Eleven impenetrable particles of unequal masses

Point particles of masses 4, 4, 1, 2, 1, 4, 4, 6, 2, 6 and 6 keep that order in a hard box of length 1. H = −Σ(1/mᵢ)∂ᵢ², and ψ vanishes at every contact, so this is a billiard in an 11-simplex. Bound its ground energy E, in units of π².

Bounds are rounded outwards (lower ones down, upper ones up). Percentages come from the printed bounds.

Equal masses m are free fermions with E = 506/m, and adding mass lowers E, so 253/3 ≤ E ≤ 506.

Let s₀, …, s₁₁ be the gaps. Their product φ is positive, and its local energy Hφ/φ, whose minimum is a lower bound (Barta), is 1/(2s₀s₁) + 1/(2s₁s₂) + 2/(s₂s₃) + 1/(s₃s₄) + 2/(s₄s₅) + 1/(2s₅s₆) + 1/(2s₆s₇) + 1/(3s₇s₈) + 1/(s₈s₉) + 1/(3s₉s₁₀) + 1/(3s₁₀s₁₁). Apply AM–GM with the weights (6, 3, 8, 4, 8, 3, 5, 3, 6, 3, 5)/54. The resulting monomial is least at s = (6, 9, 11, 12, 12, 11, 8, 8, 9, 9, 8, 5)/108, so π²E ≥ 8×54³/(5⁵·6⁶·8⁴⁴·9²⁷·11²²·12³⁶·18⁶·20⁵·24⁶·30⁵)^(1/54), or E ≥ 111.6.

Dropping the kinetic energy of every (k + 1)-th particle turns it into a wall that may stand anywhere. A block between walls costs e/length², and by Hölder the blocks together cost at least (Σ∛e)³. Unequal blocks are triangles and tetrahedra, certified by finite elements. Their e and all cube roots are rounded down.

k | frozen particles | blocks' masses and e | cost
1 | 1, 3, 5, 7, 9, 11 | (4) 1/4; (2) 1/2; (4) 1/4; (6) 1/6; (6) 1/6 | (0.629 + 0.793 + 0.629 + 0.550 + 0.550)³ ≥ 31.28
1 | 2, 4, 6, 8, 10 | (4) 1/4; (1) 1; (1) 1; (4) 1/4; (2) 1/2; (6) 1/6 | (0.629 + 1 + 1 + 0.629 + 0.793 + 0.550)³ ≥ 97.39
2 | 1, 4, 7, 10 | (4, 1) 2.812; (1, 4) 2.812; (6, 2) 1.555; (6) 1/6 | (1.411 + 1.411 + 1.158 + 0.550)³ ≥ 92.95
2 | 2, 5, 8, 11 | (4) 1/4; (1, 2) 3.643; (4, 4) 5/4; (2, 6) 1.555 | (0.629 + 1.538 + 1.077 + 1.158)³ ≥ 85.30
2 | 3, 6, 9 | (4, 4) 5/4; (2, 1) 3.643; (4, 6) 1.031; (6, 6) 5/6 | (1.077 + 1.538 + 1.010 + 0.941)³ ≥ 95.19
3 | 1, 5, 9 | (4, 1, 2) 7.369; (4, 4, 6) 3.062; (6, 6) 5/6 | (1.945 + 1.452 + 0.941)³ ≥ 81.63
3 | 2, 6, 10 | (4) 1/4; (1, 2, 1) 11.72; (4, 6, 2) 4.173; (6) 1/6 | (0.629 + 2.271 + 1.609 + 0.550)³ ≥ 129.4
3 | 3, 7, 11 | (4, 4) 5/4; (2, 1, 4) 7.369; (6, 2, 6) 3.514 | (1.077 + 1.945 + 1.520)³ ≥ 93.70
3 | 4, 8 | (4, 4, 1) 6.327; (1, 4, 4) 6.327; (2, 6, 6) 3.665 | (1.849 + 1.849 + 1.541)³ ≥ 143.7

Each particle moves in k of its k + 1 rows, so E ≥ 31.28 + 97.39 ≥ 128.6, E ≥ (92.95 + 85.30 + 95.19)/2 ≥ 136.7 and E ≥ (81.63 + 129.4 + 93.70 + 143.7)/3 ≥ 149.4. From above, try Πsᵃ, with a power a for each gap.

gap | adjacent Σ1/m | a | Σ(1/m)/(2a − 1) | mean s
s₀ | 1/4 | 1 | 1/4 | 3/47 = 0.064
s₁ | 1/4 + 1/4 = 1/2 | 5/4 | 1/3 | 3.5/47 = 0.074
s₂ | 1/4 + 1 = 5/4 | 7/4 | 1/2 | 4.5/47 = 0.096
s₃ | 1 + 1/2 = 3/2 | 2 | 1/2 | 5/47 = 0.106
s₄ | 1/2 + 1 = 3/2 | 2 | 1/2 | 5/47 = 0.106
s₅ | 1 + 1/4 = 5/4 | 7/4 | 1/2 | 4.5/47 = 0.096
s₆ | 1/4 + 1/4 = 1/2 | 5/4 | 1/3 | 3.5/47 = 0.074
s₇ | 1/4 + 1/6 = 5/12 | 5/4 | 5/18 | 3.5/47 = 0.074
s₈ | 1/6 + 1/2 = 2/3 | 3/2 | 1/3 | 4/47 = 0.085
s₉ | 1/2 + 1/6 = 2/3 | 3/2 | 1/3 | 4/47 = 0.085
s₁₀ | 1/6 + 1/6 = 1/3 | 5/4 | 2/9 | 3.5/47 = 0.074
s₁₁ | 1/6 | 1 | 1/6 | 3/47 = 0.064

With Σ(2a + 1) = 47 and the fourth column's sum, Dirichlet's integral gives π²E ≤ 46×45×(17/4)/4. A polynomial factor improves on it:

degree | terms | E ≤ | excess over 149.4 | time
0 | 1 | 222.9 | 49% | 9 ms
1 | 12 | 218.8 | 46% | 10 ms
2 | 78 | 202.8 | 36% | 20 ms
3 | 364 | 196.7 | 32% | 0.4 s

So 149.4 ≤ E ≤ 196.7, where the lower bound is that of k = 3. The last trial state has the mean gaps (0.061, 0.076, 0.103, 0.111, 0.111, 0.103, 0.076, 0.072, 0.083, 0.082, 0.067, 0.055).